Contact forces on a line: energy bounds for AAB, AAC and AABC with masses 2 : 3 : 3

Particles on a continuous line, at zero total momentum, have H = Σpᵢ²/2mᵢ − Σgᵢⱼ δ(xᵢ − xⱼ), with ħ = 1, masses m_A = 2, m_B = 3 and m_C = 3, and couplings g_AA = 1, g_AB = 4, g_AC = 1 and g_BC = 3. Like particles are bosons. Bound the bottom E of the spectrum of AAB, AAC and AABC, and test its stability.

Bounds given as decimals are rounded outwards (lower ones down, upper ones up), and decimal values of ε down. Percentages come from the printed numbers.

Pairs. If the kinetic energy is shared out as Σaᵢⱼpᵢⱼ², with pᵢⱼ conjugate to xᵢ − xⱼ, each attractive pair contributes at least −g²/4a. With μ the reduced mass, the naive a = 1/[2μ(N − 1)], for N particles, drops the pairs' overall motion, and Hall and Post's a = (mᵢ + mⱼ)/(2μΣm) does not. Their optimized version also mixes spectators' momenta into each pᵢⱼ (particles are numbered alphabetically). Percentages are gaps to the best upper bound, relative to its size.
For AAB, the attractive pairs AA and AB get a = (1/4, 5/24) and E ≥ −1 + 2 × (−96/5) = −197/5 (73%), or a = (2/7, 25/84) and E ≥ −7/8 + 2 × (−336/25) ≥ −27.76 (22%). With p₁₂ = (p₁ − p₂)/2 and p₁₃ = (p₁ − p₃)/2 − (7/30)p₂, the shares can be a = (0.10895, 0.36357), rounded down, and E ≥ −24.30 (6.8%).
For AAC, the attractive pairs AA and AC get a = (1/4, 5/24) and E ≥ −1 + 2 × (−6/5) = −17/5 (50%), or a = (2/7, 25/84) and E ≥ −7/8 + 2 × (−21/25) ≥ −2.555 (13%). With p₁₂ = (p₁ − p₂)/2 and p₁₃ = (p₁ − p₃)/2 − (1/14)p₂, the shares can be a = (0.3133, 0.2858), rounded down, and E ≥ −2.548 (12%).
For AABC, the attractive pairs AA, AB, AC and BC get a = (1/6, 5/36, 5/36, 1/9) and E ≥ −3/2 + 2 × (−144/5) + 2 × (−9/5) − 81/4 = −1659/20 (122%), or a = (1/5, 5/24, 5/24, 1/5) and E ≥ −5/4 + 2 × (−96/5) + 2 × (−6/5) − 45/4 = −533/10 (43%). With p₁₂ = (p₁ − p₂)/2, p₁₃ = (p₁ − p₃)/2 − (9/38)p₂ − (4/19)p₄, p₁₄ = (p₁ − p₄)/2 − (1/26)p₂ − (1/52)p₃ and p₃₄ = (p₃ − p₄)/2 + (7/36)(p₁ + p₂), the shares can be a = (0.09335, 0.3230, 0.09632, 0.2346), rounded down, and E ≥ −42.23 (13%).

Orderings. Cut space into the orderings of the particles, and split each contact's g into shares y and y′ for the two orderings that meet there. In one ordering, give the particles numbers u that step up by y from left to right. Completing the squares |∂ᵢΨ + 2mᵢuᵢΨ|², with Σmu shifted to 0, absorbs those shares and leaves the energy ε = −2[Σmu² − (Σmu)²/Σm], so E ≥ min ε. One choice is y = g/2. Another is Barta's, 2mᵢuᵢ = −∂ᵢ ln ψ for ψ = exp(−Σκᵢⱼ|xᵢ − xⱼ|) with κ = μg, and then ε is ψ's local energy. Mirror images are counted together.
For AAB, κ = 1 (AA) and 24/5 (AB).
ordering | ε for y = g/2 | 2mu from ψ | its ε
AAB | −125/7 | −29/5, −19/5, 48/5 | −1369/50
ABA | −32 | −29/5, 0, 29/5 | −841/50
Halving is limited by ABA, where u = (0, 2, 4) and E ≥ −2[44 − 14²/7] = −32 (41%). Barta's choice is limited by AAB, and gives E ≥ −1369/50 (20%).
For AAC, κ = 1 (AA) and 6/5 (AC).
ordering | ε for y = g/2 | 2mu from ψ | its ε
AAC | −17/7 | −11/5, −1/5, 12/5 | −109/50
ACA | −2 | −11/5, 0, 11/5 | −121/50
Halving is limited by AAC, where u = (0, 1/2, 1) and E ≥ −2[7/2 − 4²/7] = −17/7 (7.2%). Barta's choice is limited by ACA, and gives E ≥ −121/50 (6.8%).
For AABC, κ = 1 (AA), 24/5 (AB), 6/5 (AC) and 9/2 (BC).
ordering | ε for y = g/2 | 2mu from ψ | its ε
AABC | −1009/20 | −7, −5, 51/10, 69/10 | −30.77
AACB | −361/20 | −7, −5, −21/10, 141/10 | −52.37
ABAC | −233/4 | −7, −9/2, 23/5, 69/10 | −577/20
ABCA | −829/20 | −7, −9/2, 9/2, 7 | −125/4
ACAB | −113/4 | −7, −9/2, −13/5, 141/10 | −1009/20
BAAC | −151/5 | −141/10, 13/5, 23/5, 69/10 | −961/20
Halving is limited by ABAC, where u = (0, 2, 4, 9/2) and E ≥ −2[419/4 − (55/2)²/10] = −233/4 (56%). Barta's choice is limited by AACB, and gives E ≥ −52.37 (40%).

Best shares. Maximizing min ε, with y + y′ ≥ g at each contact, is a convex problem, whose solution is rounded here. The last column compares its multipliers with the orderings' probabilities in the best one-term trial state shown below, each rounded so that they add up to 1. For AAB:
ordering | y | ε | probability
AAB | 0.5, 2.31 | −22.97 | 0.607 / 0.570
ABA | 1.69, 1.69 | −22.85 | 0.393 / 0.430
So E ≥ −22.97, and with six decimals in y, E ≥ −22.93 (0.75%, 0.05 s).
For AAC:
ordering | y | ε | probability
AAC | 0.5, 0.468 | −2.268 | 0.634 / 0.647
ACA | 0.532, 0.532 | −2.265 | 0.366 / 0.353
So E ≥ −2.268, and with six decimals in y, E ≥ −2.26630 (0.036%, <0.01 s).
For AABC:
ordering | y | ε | probability
AABC | 0.5, 2.07, 0.8 | −37.94 | 0.187 / 0.209
AACB | 0.5, 0.82, 2.2 | −37.63 | 0.140 / 0.124
ABAC | 1.46, 1.93, 0.06 | −37.64 | 0.190 / 0.209
ABCA | 1.48, 1.5, 0.94 | −37.84 | 0.207 / 0.214
ACAB | 0.86, 0.18, 2.52 | −37.75 | 0.144 / 0.124
BAAC | 2.54, 0.5, 0.14 | −37.75 | 0.132 / 0.120
So E ≥ −37.94, and with six decimals in y, E ≥ −37.77 (1.1%, 0.03 s).

Upper bounds. The state exp(−Σ c × gap between neighbours) is continuous if each rate c depends only on the two groups that the gap separates, and an ordering then has weight Π1/c, as does its mirror image.
For AAB, ψ has c = 29/5 (A|AB) and 48/5 (B|AA), and the weighted mean of its ε gives E ≤ −22.59. Rates (6.1, 9.2) give −22.72, and a sum of six such terms gives −22.76 (0.2 s).
For AAC, ψ has c = 11/5 (A|AC) and 12/5 (C|AA), and the weighted mean of its ε gives E ≤ −77/34. A sum of six such terms gives −2.26549 (0.1 s).
For AABC, ψ has c = 7 (A|ABC), 141/10 (B|AAC), 69/10 (C|AAB), 12 (AA|BC) and 23/2 (AB|AC), and the weighted mean of its unrounded ε gives E ≤ −36.88. Rates (7.5, 13, 7.7, 12, 12) give −37.22, and a sum of six such terms gives −37.35 (4.5 s).

Result. The same method bounds the fragments, whose energies are the break-up thresholds. For AAB, −22.93 ≤ E ≤ −22.76. The thresholds obey E(AB) ≥ −48/5 and E(AA) ≥ −1/2, so AAB is stable by at least 13. For AAC, −2.26630 ≤ E ≤ −2.26549. The thresholds obey E(AC) ≥ −3/5 and E(AA) ≥ −1/2, so AAC is stable by at least 1.6. For AABC, −37.77 ≤ E ≤ −37.35. The thresholds obey E(AAB) ≥ −22.93, E(ABC) ≥ −20.16, E(AC) + E(AB) ≥ −10.20 and E(BC) + E(AA) ≥ −7.25, and the rest are no lower than the last, so AABC is stable by at least 14.